Bazley's bounds for two particles on a 3-sphere, with Rydberg-dressed repulsion

Two spin-½ fermions on the surface of a 3-sphere in ℝ⁴ have H = −½(∇₁² + ∇₂²) + V, with V = 20/(1 + r⁶) along the chord r, for unit radius. E is the lowest level of symmetry ³Pᵉ, whose states are functions of r times x₁y₂ − x₂y₁.

Bounds are rounded outwards (lower ones down, upper ones up). Gaps come from the printed numbers.

Write the state as f(r) times the free state with orbital momenta 1 and 1. On f, H = 3 + K + V, and means ⟨…⟩ have the weight r⁴(4 − r²)^(3/2) on [0, 2]. Here Krᵏ = ¼k(k + 8) rᵏ − k(k + 3) rᵏ⁻², so Kr² = −10 + 5r². ⟨Krᵏ⟩ = 0 gives ⟨r²⟩ = 2, ⟨r⁴⟩ = 14/3, ⟨r⁶⟩ = 12, ⟨r⁸⟩ = 33 and ⟨r¹⁰⟩ = 286/3.

K has eigenfunctions f₀ = 1 and f₁ = 1 − (1/2)r², at 0 and 5, and ⟨f₁²⟩ = ⟨1 − r² + (1/4)r⁴⟩ = 1 − 2 + 7/6 = 1/6. If P projects on the first n, Schwarz's inequality gives Bazley's V ≥ P(PV⁻¹P)⁻¹P. K plus this smaller operator is an n × n matrix with all other levels untouched, so its levels are lower bounds. V⁻¹ = (1 + r⁶)/20 needs
⟨f₀|1 + r⁶|f₀⟩ = ⟨1 + r⁶⟩ = 1 + 12 = 13
⟨f₀|1 + r⁶|f₁⟩ = ⟨1 − (1/2)r² + r⁶ − (1/2)r⁸⟩ = 1 − 1 + 12 − 33/2 = −9/2
⟨f₁|1 + r⁶|f₁⟩ = ⟨1 − r² + (1/4)r⁴ + r⁶ − r⁸ + (1/4)r¹⁰⟩ = 3.
Normalized, V⁻¹ ≈ [[0.6500, −0.5511], [−0.5511, 0.9000]], which is inverted before rounding.
n = 1 gives the level 20/13 ≈ 1.538 < 5, so E − 3 ≥ 1.538.
For n = 2, inverting and adding K gives [[3.2000, 1.9596], [1.9596, 7.3111]], with lowest eigenvalue 5.25555 − √(2.05555² + 1.9596²) ≈ 2.416 < 12, so E − 3 ≥ 2.415.

Rayleigh–Ritz in the same functions gives upper bounds. Here are the bounds on E − 3, with gaps relative to V's shift of this level, about 2.46.
n | lower | upper | gap
1 | 1.538 | 4.221 | 109%
2 | 2.415 | 2.467 | 2.1%
4 | 2.446 | 2.460 | 0.57%
8 | 2.458060 | 2.458149 | 0.0036%
16 | 2.4581449230 | 2.4581449285 | 2.2×10⁻⁷%
Altogether 5.4581449230 ≤ E ≤ 5.4581449285.